Grand potential of free fermions on the medial martini lattice at T = 1/4

The infinite medial martini lattice has sites A to F in each cell (r₁,r₂). The bonds are A–B, A–C, A–E(1,−1), A–F(0,−1), B–C, B–D, B–E, C–D, C–F, D–E, D–F, E–F(−1,0) and their translates, where a bare letter means cell 0. Spinless fermions hop with the one-particle matrix h, whose elements are −1 on every bond, with site energies −1 on A, E, F and 1 on B, C, D measured from the chemical potential. With Boltzmann's constant 1, bound W = −T ln 2 − Ω, where Ω is the grand potential per site.

Bounds are rounded outwards (lower ones down, upper ones up), and the gaps between them come from the printed numbers.

Over h's eigenvalues ε, Ω = ⟨ε⟩/2 − T⟨ln 2cosh(ε/2T)⟩. So W is the mean of g(x) = (1/4) ln cosh(2√x) over the spectrum of x = h². As a sum of T ln(1 + x/ν²) over Matsubara frequencies ν, g has derivatives of alternating sign. The largest absolute row sum of h is 5, so x ≤ 25.

Summing the squares in a row of hᵏ gives the diagonal of h²ᵏ.
At A, E and F, h²: 5×1² = 5; h⁴: 5² + 2×3² + 2² + 8×1² = 55; h⁶: 3×13² + 2×8² + 2×4² + 4×3² + 3×2² + 8×1² = 723; h⁸: 55² + 2×45² + 22² + 2×19² + 6×16² + 10×6² + 16×1² = 10193.
At B, C and D, h²: 5×1² = 5; h⁴: 5² + 2² + 6×1² = 35; h⁶: 4×8² + 5×3² + 3×2² + 8×1² = 321; h⁸: 35² + 22² + 2×19² + 4×16² + 2×7² + 2×6² + 8×3² + 8×2² + 8×1² = 3737.

For k = 0, 1, …, the moments mₖ = ⟨xᵏ⟩ begin 1, 5, 45, 522, 6965, 100075, 1498086, 23011315. The means of (25 − x)xᵏ begin 20, 80, 603, 6085, 74050, 1003789.

A Gauss, Radau or Lobatto rule replaces the spectrum by a few weighted nodes with the same moments up to order K, fixing none, one or both ends of x's range as nodes. The others are the roots of a polynomial that is orthogonal under the weight which vanishes at those ends. The rule integrates a Hermite interpolant of g, whose remainder has one sign, so rules with a node at 0 give lower bounds and the others upper bounds.
K = 1: Lobatto gives (4/5) g(0) + (1/5) g(25), so W ≥ 0.465.
   Gauss gives g(5), so W ≤ 0.945.
K = 2: Radau gives (4/9) g(0) + (5/9) g(9), so W ≥ 0.737.
   Radau gives (20/21) g(4) + (1/21) g(25) ≈ 0.7874 + 0.1108, so W ≤ 0.899.
K = 3: Lobatto gives 0.3755 g(0) + 0.60779 g(603/80) + (117/6985) g(25) ≈ 0 + 0.72901 + 0.03897, so W ≥ 0.767.
   Gauss, from the roots of 20x² − 297x + 585, gives 0.7383 g(2.338) + 0.26166 g(12.512) ≈ 0.4369 + 0.4174, so W ≤ 0.855.
K = 4: Radau, from the roots of 585x² − 11335x + 40941, gives 0.2587 g(0) + 0.59393 g(4.8020) + 0.1474 g(14.57) ≈ 0 + 0.5479 + 0.2558, so W ≥ 0.803.
   Radau, from the roots of 5660x² − 73460x + 123191, gives 0.6741 g(1.979) + 0.3201 g(11.00) + 0.005806 g(25) ≈ 0.358 + 0.475 + 0.014, so W ≤ 0.847.
K = 5: Lobatto, from the roots of 123191x² − 2254745x + 7624925, gives 0.2434 g(0) + 0.5857 g(4.477) + 0.1695 g(13.83) + 0.001369 g(25) ≈ 0 + 0.518 + 0.286 + 0.003, so W ≥ 0.807.
   Gauss, from the roots of 10591x³ − 238265x² + 1232045x − 966802, gives 0.43424 g(0.95286) + 0.4505 g(6.274) + 0.11525 g(15.270) ≈ 0.1389 + 0.4861 + 0.2052, so W ≤ 0.831.

Gaps are relative to the last row's midpoint, W ≈ 0.821, and some odd K are skipped.
K | W ≥ | W ≤ | gap/W
6 | 0.812 | 0.828 | 1.9%
7 | 0.8145 | 0.8237 | 1.1%
8 | 0.8183 | 0.8232 | 0.60%
10 | 0.8193 | 0.8214 | 0.26%
12 | 0.82007 | 0.82072 | 0.079%
14 | 0.82034 | 0.82060 | 0.032%
16 | 0.820460 | 0.820545 | 0.010%
18 | 0.820495 | 0.820531 | 0.0044%
20 | 0.820509 | 0.820522 | 0.0016%
These rules and 20 exact moments took 0.3 s. The high-temperature series begins 5/2 − 15 + 928/5 − 27064/9 ≈ −2834, with growing terms. Over a range of T, K = 8 gives:
T | W ≥ | W ≤
1 | 0.484621 | 0.484624
1/2 | 0.68296 | 0.68331
1/4 | 0.8183 | 0.8232
1/8 | 0.891 | 0.906
1/16 | 0.928 | 0.949

Now reverse the hopping's sign on the A–C bonds.
At A, h²: 5×1² = 5; h⁴: 5² + 2×3² + 8×1² = 51; h⁶: 2×13² + 9² + 2×8² + 4×3² + 2×2² + 8×1² = 599.
At B and C, h²: 5×1² = 5; h⁴: 5² + 2×2² + 6×1² = 39; h⁶: 10² + 2×8² + 7² + 6² + 2×3² + 2×2² + 10×1² = 349.
At D, h²: 5×1² = 5; h⁴: 5² + 6×1² = 31; h⁶: 2×8² + 2×6² + 5×3² + 8×1² = 253.
At E and F, h²: 5×1² = 5; h⁴: 5² + 2×3² + 2² + 8×1² = 55; h⁶: 3×13² + 2×8² + 4² + 2×3² + 2² + 10×1² = 683.
The moments become 1, 5, 45, 486, 17311/3, 217285/3, …, first differing at m₃. With the same K for both models, it takes K = 7 to prove that this raises Ω, by W ≤ 0.8102 against the old bound, W ≥ 0.8145.